Symmetry sectors of spinless fermions on two tetrahedra that share an edge

The bonds ⟨ij⟩ are 1–2, 1–3, 1–4, 2–3, 2–4, 3–4, 3–5, 3–6, 4–5, 4–6, 5–6. N fermions have H = Σ [V nᵢnⱼ − t(cᵢ†cⱼ + cⱼ†cᵢ)]. Enclose the lowest eigenvalue E₀, and find its symmetry, for
  (a) N = 2; t = 1; V = 1
  (b) N = 2; t = 3 on 1–2, 5–6 and −1 elsewhere; V = 2 on 1–2, 3–4, 5–6 and 1 elsewhere
  (c) N = 2; t = −1; V = 6 on 1–2, 3–4, 5–6 and 3 elsewhere

The distance from E₀ to the levels of any other sector is rounded down.

(a) Label each site by its occupation, and order the creation operators by site. A symmetry relabels them, and reordering gives a sign. Split the 15 states by their signs under the site swap (1 2)(3 4)(5 6), the site swap (1 5)(2 6)(3 4) and the site swap (1 6)(2 5)(3 4). In a sector, the amplitudes of a few configurations fix the rest, and each row below gives Hψ at one of them.

Sector (+ + +), on 101000: one level, −1.

Sector (+ + −), on 101000: one level, 3.

Sector (+ − +), on 101000: one level, 3.

Sector (+ − −), on 101000, 100010, 100001: [[−1, −1, −1], [−4, 0, −2], [−4, −2, 0]]. Its characteristic polynomial is x³ + x² − 12x + 12 = (x − 2)(x² + 3x − 6). The lowest root is −3/2 − √33/2 ≈ −4.3723.

Sector (− + +), on 101000: one level, 1.

Sector (− + −), on 110000, 101000, 100001: [[1, −4, 0], [−1, 1, −1], [0, −4, 0]]. Each diagonal entry, less the sizes of the rest of its row, gives the start of a Gershgorin disc: −3, −1, −4. So no level is below −4.

Sector (− − +), on 110000, 101000, 100010: [[1, −4, 0], [−1, 1, −1], [0, −4, 0]]. Gershgorin's discs start at −3, −1, −4. So no level is below −4.

Sector (− − −), on 101000, 001100: [[1, 1], [8, 1]]. Its polynomial is x² − 2x − 7. The lowest root is 1 − 2√2 ≈ −1.8284.

So E₀ = −3/2 − √33/2 ≈ −4.3723, in sector (+ − −). Every level of the other sectors is at least 0.37 higher. A bound from the fully symmetric sector alone would have been false.

(b) Split the 15 states by their signs under the site swap (1 2)(3 4)(5 6), the site swap (1 5)(2 6)(3 4) and the site swap (1 6)(2 5)(3 4).

Sector (+ + +), on 101000: one level, −1.

Sector (+ + −), on 101000: one level, 3.

Sector (+ − +), on 101000: one level, 3.

Sector (+ − −), on 101000, 100010, 100001: [[−1, 1, 1], [4, 0, −6], [4, −6, 0]]. Its polynomial is x³ + x² − 44x + 12 = (x − 6)(x² + 7x − 2). The lowest root is −7/2 − √57/2 ≈ −7.2749.

Sector (− + +), on 101000: one level, −3.

Sector (− + −), on 110000, 101000, 100001: [[2, 4, 0], [1, 5, 1], [0, 4, 0]]. Gershgorin's discs start at −2, 3, −4. So no level is below −4.

Sector (− − +), on 110000, 101000, 100010: [[2, 4, 0], [1, 5, 1], [0, 4, 0]]. Gershgorin's discs start at −2, 3, −4. So no level is below −4.

Sector (− − −), on 101000, 001100: [[−3, −1], [−8, 2]]. Gershgorin's discs start at −4, −6. So no level is below −6.

So E₀ = −7/2 − √57/2 ≈ −7.2749, in sector (+ − −). Every level of the other sectors is at least 1.27 higher. A bound from the fully symmetric sector alone would have been false.

(c) Split the 15 states by their signs under the site swap (1 2)(3 4)(5 6), the site swap (1 5)(2 6)(3 4) and the site swap (1 6)(2 5)(3 4).

Sector (+ + +), on 101000: one level, 5.

Sector (+ + −), on 101000: one level, 1.

Sector (+ − +), on 101000: one level, 1.

Sector (+ − −), on 101000, 100010, 100001: [[5, 1, 1], [4, 0, 2], [4, 2, 0]]. Its polynomial is x³ − 5x² − 12x + 4 = (x + 2)(x² − 7x + 2). The factor x² − 7x + 2 first vanishes at 7/2 − √41/2 ≈ 0.30. The lowest root is −2.

Sector (− + +), on 101000: one level, 3.

Sector (− + −), on 110000, 101000, 100001: [[6, 4, 0], [1, 3, 1], [0, 4, 0]]. Its polynomial is x³ − 9x² + 10x + 24 = (x − 3)(x² − 6x − 8). The lowest root is 3 − √17 ≈ −1.1231.

Sector (− − +), on 110000, 101000, 100010: [[6, 4, 0], [1, 3, 1], [0, 4, 0]]. Its polynomial is that of (− + −).

Sector (− − −), on 101000, 001100: [[3, −1], [−8, 6]]. Its polynomial is x² − 9x + 10. The lowest root is 9/2 − √41/2 ≈ 1.2984.

So E₀ = −2, in sector (+ − −). Every level of the other sectors is at least 0.87 higher. A bound from the fully symmetric sector alone would have been false.